Local energies of the spin-½ Ising bond-alternating chain with a field along z and a staggered field along x

Each cell n ∈ ℤ has spins aₙ and bₙ of length ½ (ħ = 1), and

H = Σₙ [−aᶻₙbᶻₙ − 0.5 (bᶻₙaᶻₙ₊₁ + aᶻₙ + bᶻₙ + bˣₙ) + 0.5 aˣₙ].

Bound the ground-state energy per cell, e, by Barta's inequality with Jastrow functions.

Bounds are rounded outwards (lower ones down, upper ones and ⟨H⟩ up), but a fraction's decimal after ≈ is rounded to the nearest. Gaps come from the printed bounds.

Turning every aₙ by π about z leaves no positive off-diagonal element. The ground state is then nonnegative, so for any ψ > 0, e is an average of the local energy Hψ/ψ per cell over configurations, and at least its minimum. A pattern lists the sites in the order a₁, b₁, a₂, … and repeats.

For ψ = 1 the local energy is −1.375 on ↑↑, −0.125 on ↑↓, −0.375 on ↓↓, −0.75 on ↑↑↑↓, −23/24 on ↑↑↑↑↑↓ and −0.875 on ↑↑↑↑↓↓, and a search of all patterns finds nothing lower than −1.375.

For ψ = Πₙ u^(aᶻₙ + bᶻₙ), lowering aᶻₙ multiplies ψ by u⁻¹; lowering bᶻₙ, by u⁻¹.

pattern | local energy | at u = 7/3
↑↑ | −0.875 − 0.5u⁻¹ | −1.0893
↑↓ | 0.375 − 0.25(u⁻¹ + u) | −0.3155
↓↓ | 0.125 − 0.5u | −1.0417
↑↑↑↓ | −0.25 − 0.375u⁻¹ − 0.125u | −0.7024
↑↑↑↑↓↓ | −0.375 − (1/3)u⁻¹ − (1/6)u | −0.9067

Each piece of the local energy depends on at most two consecutive spins, so a configuration is a path through overlapping words, and the lowest is a cycle. The table shows a few, including the lowest from a search of them all, the pattern ↑↑, so e ≥ −61/56 ≈ −1.0893.

For ψ = Πₙ u^(aᶻₙ + bᶻₙ) v^(2 aᶻₙbᶻₙ) w^(2 bᶻₙaᶻₙ₊₁), lowering aᶻₙ multiplies ψ by u⁻¹ v^(−2bᶻₙ) w^(−2bᶻₙ₋₁); lowering bᶻₙ, by u⁻¹ v^(−2aᶻₙ) w^(−2aᶻₙ₊₁).

pattern | local energy | at u = 3, v = 5/4, w = 5/4
↑↑ | −0.875 − 0.5u⁻¹v⁻¹w⁻¹ | −0.9817
↑↓ | 0.375 − 0.25(u⁻¹vw + uvw) | −0.9271
↓↓ | 0.125 − 0.5uv⁻¹w⁻¹ | −0.8350
↑↑↑↓ | −0.25 − 0.125(u⁻¹v⁻¹w⁻¹ + u⁻¹v⁻¹w + u⁻¹vw⁻¹ + uvw) | −0.9459
↑↑↓↓ | −0.125 − 0.25(u⁻¹v⁻¹w + uv⁻¹w) | −0.9583
↑↑↑↑↓↓ | −0.375 − (1/6)(u⁻¹v⁻¹w⁻¹ + u⁻¹v⁻¹w + uv⁻¹w) | −0.9661

With words of three spins, the search finds no cycle below the pattern ↑↑, so e ≥ −589/600 ≈ −0.9817.

A matrix-product state of bond dimension 4 gives e ≤ −0.974395. Each row below optimizes one factor for every product of z components of its type. Distances count places in the order above. The factors printed above were simplified, so a row of the same type can do better. A gap is the distance to −0.974395 as a fraction of |e| ≈ 0.974395.

products | factors | e ≥ | gap | some lowest patterns | ⟨H⟩ in ψ | time
one site | 2 | −1.083 | 11% | ↑↑, ↓↓ | −0.894 | 0.01 s
pairs, distance ≤ 1 | 4 | −0.9761 | 0.17% | ↑↑, ↑↓, ↓↑ | −0.97424 | 0.01 s
pairs, distance ≤ 2 | 6 | −0.97509 | 0.071% | ↑↑, ↓↓, ↑↑↓↓ | −0.97430 | 0.01 s
pairs, distance ≤ 3 | 8 | −0.97496 | 0.058% | ↑↑, ↓↓, ↑↑↑↓ | −0.97435 | 0.03 s
pairs, distance ≤ 4 | 10 | −0.97493 | 0.055% | ↑↑, ↓↓, ↑↑↓↓ | −0.97435 | 0.03 s
pairs, distance ≤ 5 | 12 | −0.97493 | 0.055% | ↑↑, ↓↓, ↑↑↑↑↑↓ | −0.97436 | 0.09 s
pairs, distance ≤ 6 | 14 | −0.97493 | 0.055% | ↑↑, ↓↓, ↑↑↑↑↑↓ | not computed | 0.2 s
degree ≤ 4, distance ≤ 2 | 8 | −0.974454 | 0.0061% | ↑↑, ↓↓, ↑↑↓↓ | −0.97439 | 0.02 s
degree ≤ 4, distance ≤ 3 | 16 | −0.974398 | 0.00031% | ↑↑, ↑↓, ↓↑ | −0.974395 | 0.1 s

So local energies and that state give −0.974398 ≤ e ≤ −0.974395. The lower bound comes from the optimized factors of the row “degree ≤ 4, distance ≤ 3”, by a separate certificate that is not printed. For comparison, locally translation-invariant density matrices on seven spins give e ≥ −0.974396 (0.2 s). Altogether, with those density matrices, −0.974396 ≤ e ≤ −0.974395.